The head of the 1 ← 0 band of ²³Na¹¹³In

For the ¹Σ⁺ state of ²³Na¹¹³In, let ρ = r/(3.248 Å) > 0 be the scaled bond length and z = 1 − 1/ρ. At rotational quantum number J, in cm⁻¹,

H_J = 0.08366(−d²/dρ² + J(J + 1)/ρ²) + V, V = 62600z² − 35000z³ − 107000z⁴ − 50000z⁵ + 1600000z⁶.

The constant B = 0.08366 belongs to the reduced mass 19.1 u. V was fitted to CCSD(T)/def2-TZVPP energies from 2.84 to 3.83 Å (rms error 0.5 cm⁻¹ about its unrounded minimum) and made to keep a single well outside that range; the rounded numbers define H_J.

Its eigenvalues are E(v, J), v = 0, 1, …. The R branch has lines R(J) = E(1, J + 1) − E(0, J). Find a J at which they stop rising and turn back, and prove it. All claims are about this model, not about experiment.

Bounds, including derived ones, are rounded outwards (lower ones down, upper ones up). Widths come from the rounded bounds, not all of which are printed.

An uncertified grid solution has rotational constants B₀ = 0.0834330 and B₁ = 0.0829763. With m = J + 1 the lines are then near 143.45 + 0.1664093m − 0.0004567m², highest at J ≈ 181.2. The centrifugal term −4Dm³, with D = 0.08366²/62600 = 1.12×10⁻⁷, moves this to 148.4, and the grid's own lines peak at J = 143. A proof needs opposite signs for

R(143) − R(142) = E(1, 144) − E(1, 143) − E(0, 143) + E(0, 142),
R(144) − R(143) = E(1, 145) − E(1, 144) − E(0, 144) + E(0, 143).

Upper bounds alone decide neither. Sharp lower bounds up to v = 1 need a rough one on v = 2. Sturm's theorem gives V ≥ 50900(z + 0.004)² − 5 on z < 1. This Kratzer potential has the exact levels 50900·1.004²·(1 − g/n²) − 5, with g = 50900/0.08366 = 608415.013 and n = v + ½ + √(g + (J + ½)²). Hence E(2, 142) ≥ 1963.7 (n = 795.419456), E(2, 143) ≥ 1986.1 (n = 795.599781), E(2, 144) ≥ 2008.6 (n = 795.781327) and E(2, 145) ≥ 2031.2 (n = 795.964091).

At J = 144, the 2 functions ρ^(846.6 + k) exp(−820ρ), k = 0, 1, have Ritz values θ = 1765.9081, 1899.5615, rounded up. The residuals (H − θᵢ)φᵢ of the Ritz vectors have the Gram matrix

G ≈ [2.327, −1.118; −1.118, 8.724].

The distances to 2008.6 are d = 242.7, 109.0. Lehmann's lower bounds are the eigenvalues of the matrix form of Temple's formula,

θᵢδᵢⱼ − Gᵢⱼ/√(dᵢdⱼ) ≈ [1765.8984, 0.0069; 0.0069, 1899.4815],

namely E(0, 144) ≥ 1765.8984 and E(1, 144) ≥ 1899.4814.

The table's first two rows take their upper bounds from ρ^846.6 to ρ^847.6, times exp(−820ρ), and each later row adds one power at either end. Widths of enclosures are relative to 2B = 0.16732, the spacing of lines near the band's origin. Bounds that are not printed are kept to 7 decimals. Lehmann's times leave out optimizing the Kratzer potential and the exponents.

lower bounds | width of E(0, 144) | width of E(1, 144) | R(143) − R(142) | R(144) − R(143) | time
Kratzer | 3600% | 9010% | [−22, 22] | [−22, 22] | 200 ms
Lehmann, 2 functions | 5.8% | 48% | [−0.11, 0.10] | [−0.10, 0.11] | 20 ms
Lehmann, 4 functions | 0.0074% | 44% | [−0.08, 0.08] | [−0.08, 0.08] | 20 ms
Lehmann, 6 functions | 0.00090% | 0.028% | [0.00092, 0.00104] | [−0.000489, −0.000405] | 30 ms
Lehmann, 8 functions | 6.0×10⁻⁵% | 0.0015% | [0.0009689, 0.0009739] | [−0.0004540, −0.0004485] | 30 ms
Lehmann, 10 functions | 6.0×10⁻⁵% | 6.0×10⁻⁵% | [0.0009713, 0.0009717] | [−0.0004513, −0.0004509] | 40 ms

Both signs are first decided with 6 functions. The last row gives

J | E(0, J) | E(1, J + 1) | R(J)
142 | [1720.6217609, 1720.6217610] | [1876.9685174, 1876.9685175] | [156.3467564, 156.3467566]
143 | [1743.1920947, 1743.1920948] | [1899.5398227, 1899.5398228] | [156.3477279, 156.3477281]
144 | [1765.9022586, 1765.9022587] | [1922.2495355, 1922.2495356] | [156.3472768, 156.3472770]

So the R branch of ²³Na¹¹³In turns back at J = 143, about 12.9 cm⁻¹ above the band's origin. The rigid estimate 181.2 is 38 lines too late, and the corrected one, 148.4, is 5 lines too late.

Gaps and ratios use the printed bounds unless stated. Intermediate decimals and uncertified values are each rounded from full precision.